Weighted clusters for the spin-1 Heisenberg model on the plaquette square lattice, J = (1, 0.6)

Spins 1 sit on the infinite plaquette square lattice. Its 2D cell has four sites (A1 to A4), and A2(0,−1) is A2 shifted by (0,−1) cells. Each cell's eight bonds form two symmetry classes:
class 1, J₁ = 1: A1–A2, A1–A4, A2–A3, A3–A4 (making squares)
class 2, J₂ = 0.6: A1–A2(0,−1), A1–A4(−1,0), A2–A3(−1,0), A3–A4(0,1) (making squares)
H = Σ J Sᵢ·Sⱼ counts each bond once, with ħ = 1. Bound the ground-state energy per site, e.

Bounds are rounded outwards (lower ones down, upper ones up), and a tiny safety margin can shift even round values. Gaps and percentages come from the printed numbers.

Let c₁, c₂ be the means of ⟨S·S⟩ over each class. Then e = c₁ + 0.6 c₂. Adding angular momenta shows 2c₁ + c₂ ≥ −4 on a three-arm star (A1, A2, A4, A2(0,−1)) and 2c₁ + 2c₂ ≥ −5 on a four-arm star (A1, A2, A4, A2(0,−1), A4(−1,0)). Multiplying by 0.4 and 0.1 and summing gives e ≥ −2.1000.

Any state bounds e from above. These repeat a unit along the given cell vectors, perhaps with commuting or disjoint gates on top, so that interval arithmetic can evaluate them on the infinite lattice.
optimized unit | repeated by | e ≤
four unentangled spins | (1,0) (0,1) | −1.6 + 10⁻⁶
four spins with 8 commuting gates exp(−iθSᶻSᶻ), one a bond, in local axes | (1,0) (0,1) | −1.8280
one 8-site cluster | (1,0) (0,2) | −1.8182
two 8-site clusters joined by four 3-site and two 2-site gates | (2,0) (0,2) | −1.8568

For Anderson's cluster bound, spread one cell's total couplings, 4 for c₁ and 2.4 for c₂, over the matching terms in a cluster, to make an operator W. Averaged over its symmetry copies, ⟨W⟩ = 4e in the ground state, so e ≥ λ/4 for its lowest eigenvalue λ. The weights can be tuned, and other terms added with weights that cancel over equivalent places, since neither changes that average. These are five of 37 clusters tried with tuned weights, each the best trade-off of bound and simplicity in its size range, except IV, picked as a weaker contrast:
I, A1 with its four neighbours: A1, A2(0,−1), A4(−1,0), A2, A4
II, A1 with its four neighbours and one further site: A1, A2, A4, A3, A2(0,−1), A4(−1,0)
III, A1 with its four neighbours and three further sites: A1, A2, A4, A3, A2(0,−1), A4(−1,0), A2(1,0), A4(0,1)
IV, a class-2 bond with four of its six neighbours and two further sites: A1, A2(0,−1), A4(−1,0), A3(−1,−1), A4, A3(0,−1), A1(−1,0), A2(−1,−1)
V, A1 with its four neighbours and four further sites: A1, A2(0,−1), A4(−1,0), A3(−1,−1), A2, A4, A3, A2(1,0), A4(0,1)

The table has certified lower bounds on e, with the number of free weights in brackets. The gap is from a row's best bound to the best trial state's energy, relative to that energy's magnitude, 1.8568.
cluster | sites | bonds by class | equal weights | tuned weights | added pair terms | added four-site terms | gap | seconds
I | 5 | 2+2 | −2.0243 | none free | none free | none free | 9.0% | <0.1
II | 6 | 4+2 | −2.0821 | −2.0164 (1) | −2.0164 (4) | none free | 8.6% | 0.2
III | 8 | 4+4 | −1.9888 | none free | −1.9724 (2) | none free | 6.2% | 0.4
IV | 8 | 4+6 | −2.2920 | −2.2679 (2) | −2.2679 (4) | −2.2679 (5) | 22% | 0.6
V | 9 | 4+6 | −2.0542 | −1.9888 (3) | −1.9629 (18) | not run | 5.7% | 4
On V, tuned weights close 33% of the gap from −2.0542 and added pair terms 13%. The 6 sites of II beat the 8 of IV by 0.2515.

Number the sites of III from 1 to 8. Each row's terms share its weight evenly.
for | terms | weight
c₁ | 1–2, 1–3, 2–4, 3–4 | 4
c₂ | 1–5, 1–6, 4–7, 4–8 | 2.4
For total Sᶻ = 2, 3, 4, 5, 6, W's lowest levels are −7.9549, −7.9549, −7.9549, −5.4554, −2.3194, and no other sector goes below the least of them. Interval Cholesky factorization proves W ≥ −7.9550, so e ≥ −1.9888.

That optimum still tells apart operators that the lattice makes equivalent. Added terms equalize the set below, the best of up to four tried, using one of the two further free weights.
added terms | mean beforehand | weight
S·S on 1–4 | 0.910 | −1.1
S·S on 2–3 | 1.000 | 1.1
The two earlier weights are now 4, 2.4. With this rounding, W ≥ −7.8908, so e ≥ −1.9727, a gain of 0.0161. The table's −1.9724 comes from a separate certificate, with both free weights tuned to seven decimals.

The best lower bound is the table's entry for V with added pair terms, whose certificate isn't printed. So −1.9629 ≤ e ≤ −1.8568, which is 0.2568 to 0.3629 below the unentangled state's −1.6. Quantum Monte Carlo on 1024 sites at temperature 1/20 gives an uncertified −1.8860 ± 0.0003, 72% of the way from the lower bound to the upper.
uncertified mean | optimum of cluster V | best trial state | difference × coefficient in e
c₁ | −1.2856 | −1.2703 | 0.0153
c₂ | −1.1287 | −0.9776 | 0.0907
The last column adds up to 0.1060, which differs from cluster V's gap of 0.1061 owing to rounding.

Reusing cluster III, without added terms, at other values of J₂ gives these bounds, beside its uncertified means:
J₂ | e ≥ | c₁ | c₂
0 | −1.5001 | −1.50 | 0.00
0.2 | −1.5883 | −1.44 | −0.76
0.4 | −1.7710 | −1.36 | −1.02
0.8 | −2.2256 | −1.25 | −1.22
1 | −2.4747 | −1.20 | −1.27
1.4 | −2.9974 | −1.13 | −1.34
Used as a trial state at another J₂, the original ground state has energy e + (c₂)(J₂ − 0.6), which can't be below that row's bound. Since e ≤ −1.8568, J₂ = 1.4 gives c₂ ≥ (−2.9974 + 1.8568)/0.8 ≥ −1.426 and J₂ = 0.2 gives c₂ ≤ (−1.5883 + 1.8568)/(−0.4) ≤ −0.671.